Exactly solvable pieces for the SU(3) Heisenberg model on a bond-depleted simple cubic lattice, J = (2/3, 1, 1, 2/3)

SU(3) spins, each with three colours, sit on an infinite simple cubic lattice with 1/4 of its bonds removed. Its 3D cell has eight sites (A1 to A4, B1 to B4), and A4(0,1,1) is A4 shifted by (0,1,1) cells. Each cell's 18 bonds form four symmetry classes:
class 1, J₁ = 2/3: A1–A2, A3–A4(0,1,1) (making dimers)
class 2, J₂ = 1: A1–A3, A1–A3(−1,0,0), A2–A4, A2–A4(−1,0,0) (making chains)
class 3, J₃ = 1: B1–B2, B1–B2(1,0,0), B3–B4, B3–B4(1,0,0) (making chains)
class 4, J₄ = 2/3: A1–B2, A1–B4, A2–B1, A2–B3, A3–B1(0,1,0), A3–B3(0,0,1), A4–B2(1,0,−1), A4–B4(1,−1,0) (making chains)
H = Σ J Pᵢⱼ counts each bond once, and Pᵢⱼ swaps two sites' colours. Bound the ground-state energy per site, e.

Decimal bounds are rounded outwards (lower ones down, upper ones up). Gaps and percentages come from the printed numbers.

Let pₖ be the mean of ⟨P⟩ over class k. The classes have 1/4, 1/2, 1/2 and 1 bonds per site, so e = (1/6)p₁ + (1/2)p₂ + (1/2)p₃ + (2/3)p₄. An operator inequality on a small piece, averaged over its symmetry copies, constrains p₁, p₂, p₃ and p₄ in any state. Minimizing e under such constraints gives a lower bound. A piece's sites are numbered as listed. The sum C of all swaps within a set equals Σ (column − row) over the boxes of its Young diagram, which has at most three rows, and subsets' diagrams combine by the Littlewood–Richardson rule. Diagrams are given by row lengths, in the order of the C terms.

Single bonds allow −1 ≤ p₁, p₂, p₃, p₄ ≤ 1, so e ≥ −11/6, with the optimum p = (−1, −1, −1, −1).

Stars.
(a) On the three-arm star {A1, A2, A3, A3(−1,0,0)}, P₁₂+P₁₃+P₁₄ = C(1…4) − C(2…4) has minimum −2, at [2,1,1] [2,1] (C = −2, 0), and next −1, at [3,1] [3] (C = 2, 3). Its bonds 1–2 (class 1) and 1–3, 1–4 (class 2) give p₁ + 2p₂ ≥ −2, which the last optimum's −3 violates.
(b) On the four-arm star {A1, A3, B2, B4, A3(−1,0,0)}, P₁₂+P₁₃+P₁₄+P₁₅ = C(1…5) − C(2…5) has minimum −2, at [2,2,1] [2,2] (C = −2, 0) and [3,1,1] [3,1] (C = 0, 2), and next −1, at [4,1] [4] (C = 5, 6). Its bonds 1–2, 1–5 (class 2) and 1–3, 1–4 (class 4) give 2p₂ + 2p₄ ≥ −2, which the last optimum's −4 violates.
(c) The four-arm star {B1, A2, B2, A3(0,−1,0), B2(1,0,0)} has the levels of (b). Its bonds 1–3, 1–5 (class 3) and 1–2, 1–4 (class 4) give 2p₃ + 2p₄ ≥ −2, which the last optimum's −4 violates.
By (a), (b) and (c), e = (1/6)(p₁ + 2p₂) + (1/12)(2p₂ + 2p₄) + (1/4)(2p₃ + 2p₄) ≥ −1/3 − 1/6 − 1/2 = −1, now at p = (0, −1, −1, 0).

Complete multipartite pieces.
(d) On the square {A1, B1, A2, B2} (opposite corners first), P₁₃+P₁₄+P₂₃+P₂₄ = C(1…4) − C(3,4) − C(1,2) has minimum −2, at [2,1,1] [2] [1,1] (C = −2, 1, −1) and [2,2] [2] [2] (C = 0, 1, 1), up to swapping like groups of sites, and next 0, for example at [2,1,1] [1,1] [1,1] (C = −2, −1, −1). Its bonds 1–3 (class 1), 2–4 (class 3) and 1–4, 2–3 (class 4) give p₁ + p₃ + 2p₄ ≥ −2, which the last optimum's −1 satisfies.
They gain nothing, as p = (0, −1, −1, 0) still satisfies the one inequality kept for these pieces.

Trial states give upper bounds.
A group of n sites, antisymmetrized in n colours, has P = −1 inside. Between groups of n and m sites with s colours in common, ⟨P⟩ = s/(nm).
Colour {A1, A3(−1,0,0)} with 1,2, {A2, A4} with 1,3, {A3, A1(1,0,0)} with 2,3, {B1, B2(1,0,0)} with 1,2, {B2, B1(−1,0,0)} with 1,3, {B3, B4(1,0,0)} with 1,2, {B4, B3(−1,0,0)} with 1,3 and {A2(1,0,0), A4(1,0,0)} with 1,2, and repeat by (2,0,0), (0,1,0) and (0,0,1). Then p₁ = (3 × 1/4 + 1/2)/4 = 5/16, p₂ = (4 × (−1) + 4 × 1/4)/8 = −3/8, p₃ = (4 × (−1) + 4 × 1/4)/8 = −3/8 and p₄ = 1/4, so e ≤ −5/32 = −0.15625.
Colour {A1, A1(−1,0,0), A3(−1,0,0)} with 1,2,3, {A2, A4, A3(0,−1,−1)} with 1,2,3, {B1, B2, B2(1,0,0)} with 1,2,3, {B3, B4} with 1,3, {A2(1,0,0), A4(1,0,0), B1(1,0,0)} with 1,2,3 and {B3(1,0,0), B4(1,0,0)} with 1,2, and repeat by (2,0,0), (0,1,0) and (0,0,1). Then p₁ = (−1 + 3 × 1/3)/4 = 0, p₂ = (4 × (−1) + 4 × 1/3)/8 = −1/3, p₃ = (4 × (−1) + 2 × 1/4 + 2 × 1/3)/8 = −17/48 and p₄ = (−1 + 15 × 1/3)/16 = 1/4, so e ≤ −17/96 < −0.1770.
Random colours have e = 11/18, and the second state gains 227/288 on that.

Each row keeps the pieces above it, except in the last column. Gaps run from the exact fractions above to the −17/96 of the second state, relative to that gain.
pieces added | inequalities kept for these pieces (the strongest for each left side) | e ≥ | gap | e ≥ from these and single bonds
single bonds | 8 | −1.8334 | 210% | −1.8334
stars | 17 | −1.0000 | 104% | −1.0000
complete multipartite pieces | 1 | −1.0000 | 104% | −1.5000
The last column also rests on:
  for complete multipartite pieces, e = (1/2)p₂ + (1/3)p₃ + (1/3)p₄ + (1/6)(p₁ + p₃ + 2p₄) ≥ −1/2 − 1/3 − 1/3 − 1/3 = −3/2
Of the inequalities kept in all rows together, 14 aren't printed above, as no bound in the table needs them.

So −1.0000 ≤ e ≤ −0.1770. The second state leaves slack 4/3 in (a), 11/6 in (b) and 43/24 in (c). Multiplied by 1/6, 1/12 and 1/4, that is 27%, 19% and 54% of the gap of 79/96. With e ≤ −17/96, the inequalities above force p₂ ≤ 0.980.

With unweighted pieces alone, the bound depends on the number of colours as follows:
colours | inequalities that decide | e ≥
2 | p₁ + 2p₂ ≥ −1 (three-arm star); 2p₂ + 2p₄ ≥ −1 (four-arm star); 2p₃ + 2p₄ ≥ −1 (four-arm star) | −1/2
3 | p₁ + 2p₂ ≥ −2 (three-arm star); 2p₂ + 2p₄ ≥ −2 (four-arm star); 2p₃ + 2p₄ ≥ −2 (four-arm star) | −1
4 | p₃ ≥ −1 (bond); 2p₂ + 2p₄ ≥ −3 (four-arm star); 2p₃ + 2p₄ ≥ −3 (four-arm star); p₁ + 2p₂ + 2p₄ ≥ −3 (five-arm star) | −4/3
5 | p₂ ≥ −1 (bond); p₃ ≥ −1 (bond); p₄ ≥ −1 (bond); p₁ + 2p₂ + 2p₄ ≥ −4 (five-arm star) | −5/3
6 or 8 | p₁ ≥ −1 (bond); p₂ ≥ −1 (bond); p₃ ≥ −1 (bond); p₄ ≥ −1 (bond) | −11/6